A ferromagnet with one antiferromagnetic bond on a graph of six sites and eleven bonds

For spins ½, Dᵢⱼ = 1/4 − Sᵢ·Sⱼ projects a pair on its singlet. Up to which K is the polarized state, of energy 0, a ground state?
  (a) H = 2D₁₂ + 3D₁₃ + 2D₂₄ + 3D₂₅ + 3D₂₆ + 3D₃₅ + 3D₃₆ + 4D₄₅ + 4D₄₆ + 2D₅₆ − K·D₃₄
  (b) H = D₁₂ + D₁₃ + 2D₂₄ + 2D₂₅ + 2D₂₆ + 2D₃₄ + 2D₃₅ + 2D₃₆ + 4D₄₅ + 4D₅₆ − K·D₄₆
  (c) H = 2D₁₂ + 2D₁₃ + 2D₂₄ + 2D₂₅ + 2D₂₆ + 4D₃₅ + 4D₃₆ + 4D₄₅ + 4D₄₆ + D₅₆ − K·D₃₄
  (d) H = 2D₁₂ + 2D₁₃ + D₂₅ + D₂₆ + D₃₄ + D₃₅ + D₃₆ + D₄₅ + D₄₆ + D₅₆ − K·D₂₄

Bounds are rounded outwards (lower ones down, upper ones up).

(a) By the octopus inequality of Caputo, Liggett and Richthammer, a star of positive couplings obeys Σᵢ JᵢDₖᵢ ≥ Σ JᵢJⱼDᵢⱼ/ΣJ, summed over the pairs of its ends, just as a star of conductances equals a mesh. Remove sites 1, 2, 5 and 6 in turn:
  2D₁₂ + 3D₁₃ ≥ (6/5)D₂₃
  (6/5)D₂₃ + 2D₂₄ + 3D₂₅ + 3D₂₆ ≥ (6/23)D₃₄ + (9/23)D₃₅ + (9/23)D₃₆ + (15/23)D₄₅ + (15/23)D₄₆ + (45/46)D₅₆, making (78/23)D₃₅, (78/23)D₃₆, (107/23)D₄₅, (107/23)D₄₆ and (137/46)D₅₆
  (78/23)D₃₅ + (107/23)D₄₅ + (137/46)D₅₆ ≥ (428/299)D₃₄ + (274/299)D₃₆ + (14659/11661)D₄₆, making (22/13)D₃₄, (56/13)D₃₆ and (2996/507)D₄₆
  (56/13)D₃₆ + (2996/507)D₄₆ ≥ (5992/2405)D₃₄, making (774/185)D₃₄
So H ≥ (774/185 − K)D₃₄, whatever the number of flipped spins.

One flipped spin with amplitudes cᵢ has 2⟨ψ|Dᵢⱼ|ψ⟩ = (cᵢ − cⱼ)². Take the network's voltages, in reverse order: c₃ = 185, c₄ = 0,
  c₆ = (78c₃ + 107c₄)/185 = 78
  c₅ = (156c₃ + 214c₄ + 137c₆)/507 = 78
  c₂ = (10c₄ + 15c₅ + 15c₆ + 6c₃)/46 = 75
  c₁ = (2c₂ + 3c₃)/5 = 141
Then 2⟨ψ|H|ψ⟩ = 2·66² + 3·44² + 2·75² + 3·3² + 3·3² + 3·107² + 3·107² + 4·78² + 4·78² − 185²K = 143190 − 34225K. The threshold is exactly K = 774/185 ≈ 4.1838.

Subtracting the mean of c leaves this unchanged, and makes the squared norm 71899 − 557²/6 = 121145/6. At K = 5, then, the ground-state energy is at least 774/185 − 5 = −151/185 ≥ −0.8163 and at most (143190 − 171125)/(2·(121145/6)) ≤ −0.6917. Numerically (uncertified) it is −0.713.

(b) Remove sites 1, 2, 3 and 5 in turn:
  D₁₂ + D₁₃ ≥ (1/2)D₂₃
  (1/2)D₂₃ + 2D₂₄ + 2D₂₅ + 2D₂₆ ≥ (2/13)D₃₄ + (2/13)D₃₅ + (2/13)D₃₆ + (8/13)D₄₅ + (8/13)D₄₆ + (8/13)D₅₆, making (28/13)D₃₄, (28/13)D₃₅, (28/13)D₃₆, (60/13)D₄₅ and (60/13)D₅₆
  (28/13)D₃₄ + (28/13)D₃₅ + (28/13)D₃₆ ≥ (28/39)D₄₅ + (28/39)D₄₆ + (28/39)D₅₆, making (16/3)D₄₅, (4/3)D₄₆ and (16/3)D₅₆
  (16/3)D₄₅ + (16/3)D₅₆ ≥ (8/3)D₄₆, making 4D₄₆
So H ≥ (4 − K)D₄₆.

The voltages are c₄ = 2, c₆ = 0,
  c₅ = (c₄ + c₆)/2 = 1
  c₃ = (c₄ + c₅ + c₆)/3 = 1
  c₂ = (4c₄ + 4c₅ + 4c₆ + c₃)/13 = 1
  c₁ = (c₂ + c₃)/2 = 1
Then 2⟨ψ|H|ψ⟩ = 2·1² + 2·1² + 2·1² + 2·1² + 4·1² + 4·1² − 2²K = 16 − 4K. The threshold is exactly K = 4.

The squared norm becomes 8 − 6²/6 = 2. At K = 5, then, the ground-state energy is at least 4 − 5 = −1 and at most (16 − 20)/(2·2) = −1. Numerically it is −1.000.

(c) Remove sites 1, 2, 5 and 6 in turn:
  2D₁₂ + 2D₁₃ ≥ D₂₃
  D₂₃ + 2D₂₄ + 2D₂₅ + 2D₂₆ ≥ (2/7)D₃₄ + (2/7)D₃₅ + (2/7)D₃₆ + (4/7)D₄₅ + (4/7)D₄₆ + (4/7)D₅₆, making (30/7)D₃₅, (30/7)D₃₆, (32/7)D₄₅, (32/7)D₄₆ and (11/7)D₅₆
  (30/7)D₃₅ + (32/7)D₄₅ + (11/7)D₅₆ ≥ (960/511)D₃₄ + (330/511)D₃₆ + (352/511)D₄₆, making (158/73)D₃₄, (360/73)D₃₆ and (384/73)D₄₆
  (360/73)D₃₆ + (384/73)D₄₆ ≥ (5760/2263)D₃₄, making (146/31)D₃₄
So H ≥ (146/31 − K)D₃₄.

The voltages are c₃ = 31, c₄ = 0,
  c₆ = (15c₃ + 16c₄)/31 = 15
  c₅ = (30c₃ + 32c₄ + 11c₆)/73 = 15
  c₂ = (2c₄ + 2c₅ + 2c₆ + c₃)/7 = 13
  c₁ = (c₂ + c₃)/2 = 22
Then 2⟨ψ|H|ψ⟩ = 2·9² + 2·9² + 2·13² + 2·2² + 2·2² + 4·16² + 4·16² + 4·15² + 4·15² − 31²K = 4526 − 961K. The threshold is exactly K = 146/31 ≈ 4.7097.

The squared norm becomes 2064 − 96²/6 = 528. At K = 5, then, the ground-state energy is at least 146/31 − 5 = −9/31 ≥ −0.2904 and at most (4526 − 4805)/(2·528) = −93/352 ≤ −0.2642. Numerically it is −0.266.

(d) Remove sites 1, 3, 5 and 6 in turn:
  2D₁₂ + 2D₁₃ ≥ D₂₃
  D₂₃ + D₃₄ + D₃₅ + D₃₆ ≥ (1/4)D₂₄ + (1/4)D₂₅ + (1/4)D₂₆ + (1/4)D₄₅ + (1/4)D₄₆ + (1/4)D₅₆, making (5/4)D₂₅, (5/4)D₂₆, (5/4)D₄₅, (5/4)D₄₆ and (5/4)D₅₆
  (5/4)D₂₅ + (5/4)D₄₅ + (5/4)D₅₆ ≥ (5/12)D₂₄ + (5/12)D₂₆ + (5/12)D₄₆, making (2/3)D₂₄, (5/3)D₂₆ and (5/3)D₄₆
  (5/3)D₂₆ + (5/3)D₄₆ ≥ (5/6)D₂₄, making (3/2)D₂₄
So H ≥ (3/2 − K)D₂₄.

The voltages are c₂ = 4, c₄ = 0,
  c₆ = (c₂ + c₄)/2 = 2
  c₅ = (c₂ + c₄ + c₆)/3 = 2
  c₃ = (c₄ + c₅ + c₆ + c₂)/4 = 2
  c₁ = (c₂ + c₃)/2 = 3
Then 2⟨ψ|H|ψ⟩ = 2·1² + 2·1² + 2² + 2² + 2² + 2² + 2² − 4²K = 24 − 16K. The threshold is exactly K = 3/2 = 1.5.

The squared norm becomes 37 − 13²/6 = 53/6. At K = 2, then, the ground-state energy is at least 3/2 − 2 = −1/2 = −0.5 and at most (24 − 32)/(2·(53/6)) = −24/53 ≤ −0.4528. Numerically it is −0.461.